Anticommuting sets for a compass model in a field on an infinite chain with bonds up to third neighbours

Each site has a spin ½ with Pauli matrices X, Y, Z, and a string is a product of these. H is the sum of h over all shifts of the site numbers. Enclose the ground-state energy per site, e₀, for
  (a) h = −Z₁Z₂ − X₁X₃ − Y₁Y₄ − 2Y₁
  (b) h = −X₁X₂ − Y₁Y₃ − Z₁Z₄ − X₁ − Z₁

Bounds are rounded outwards (lower ones down, upper ones up). Percentages come from the rounded numbers as printed.

(a) Giving each term its own lowest eigenvalue, e₀ ≥ −5. After averaging the state over shifts, a string and its shifts have the same mean. These terms anticommute:
  Z₁Z₂ with X₁X₃, Y₁Y₄, Y₁, X₂X₄, Y₂Y₅, Y₂
  X₁X₃ with Y₁Y₄, Y₁, Z₂Z₃, Z₃Z₄, Y₃Y₆, Y₃
  Y₁Y₄ with X₂X₄, Z₃Z₄, Z₄Z₅, X₄X₆
A sum Σ aP of mutually anticommuting strings squares to Σ a², so it is at least −√(Σ a²). Splitting the terms into such groups,
  −2Y₁ − Z₁Z₂ − X₁X₃ ≥ −√(4 + 1 + 1) = −√6
  −Y₁Y₄ ≥ −1
and e₀ ≥ −1 − √6 ≥ −3.4495.

Putting a = ⟨P⟩ gives Σ⟨P⟩² ≤ 1 on any such set. These inequalities can be added with weights, even where the sets overlap. The weighted sets
  2 × {Z₁Z₂, X₁X₃, Y₁}
  1 × {Z₁Z₂, X₁X₃, Y₁Y₄}
add up to 3⟨Z₁Z₂⟩² + 3⟨X₁X₃⟩² + ⟨Y₁Y₄⟩² + 2⟨Y₁⟩² ≤ 3. By Cauchy–Schwarz, with each squared coupling divided by its coefficient in that sum,
  ⟨h⟩² ≤ 3·(1/3 + 1/3 + 1 + 4/2) = 11,
so e₀ ≥ −√11 ≥ −3.3167.

For an upper bound, take the state (unnormalized, with Z = 1 on ↑), repeated every two sites:
  7|↑↑⟩ + 6i|↑↓⟩ + 6i|↓↑⟩ − 7|↓↓⟩ on sites 1 and 2, with ⟨X₁⟩ = ⟨Z₁⟩ = ⟨X₂⟩ = ⟨Z₂⟩ = 0, ⟨Y₁⟩ = ⟨Y₂⟩ = 84/85, ⟨Z₁Z₂⟩ = 13/85
A term's mean is the product of its parts' means in the blocks. The terms of h and of its shift by 1 give e₀ ≤ [−13/85 − (84/85)·(84/85) − 2·(84/85) − (84/85)·(84/85) − 2·(84/85)]/2 ≤ −3.0295.

Hence −3.3167 ≤ e₀ ≤ −3.0295, a gap of 9.5% of the trial energy's depth below the spectrum's mean (at 0). A ring of 12 sites gives −3.118 (uncertified).

(b) Term by term, e₀ ≥ −5. These terms anticommute:
  X₁X₂ with Y₁Y₃, Z₁Z₄, Z₁, Y₂Y₄, Z₂Z₅, Z₂
  Y₁Y₃ with Z₁Z₄, X₁, Z₁, X₂X₃, X₃X₄, Z₃Z₆, X₃, Z₃
  Z₁Z₄ with X₁, Y₂Y₄, X₃X₄, X₄X₅, Y₄Y₆, X₄
  X₁ with Z₁
Grouping the terms,
  −X₁ − Z₁ ≥ −√(1 + 1) = −√2
  −X₁X₂ − Y₁Y₃ − Z₁Z₄ ≥ −√(1 + 1 + 1) = −√3
and e₀ ≥ −√2 − √3 ≥ −3.1463.

The weighted sets
  1 × {X₁X₂, Y₁Y₃, Z₁}
  1 × {Y₁Y₃, Z₁Z₄, X₁}
add up to ⟨X₁X₂⟩² + 2⟨Y₁Y₃⟩² + ⟨Z₁Z₄⟩² + ⟨X₁⟩² + ⟨Z₁⟩² ≤ 2. By Cauchy–Schwarz,
  ⟨h⟩² ≤ 2·(1 + 1/2 + 1 + 1 + 1) = 9,
so e₀ ≥ −3.

For an upper bound, take the state, repeated every two sites:
  5|↑↑⟩ + 2|↑↓⟩ + 2|↓↑⟩ + |↓↓⟩ on sites 1 and 2, with ⟨X₁⟩ = ⟨Z₁⟩ = ⟨X₂⟩ = ⟨Z₂⟩ = 12/17, ⟨Y₁⟩ = ⟨Y₂⟩ = 0, ⟨X₁X₂⟩ = 9/17
The terms of h and of its shift by 1 give e₀ ≤ [−9/17 − (12/17)·(12/17) − 12/17 − 12/17 − (12/17)·(12/17) − (12/17)·(12/17) − 12/17 − 12/17]/2 = −1401/578 ≤ −2.4238.

Hence −3 ≤ e₀ ≤ −2.4238, a gap of 24% of the trial energy's depth below the spectrum's mean (at 0). A ring of 12 sites gives −2.527.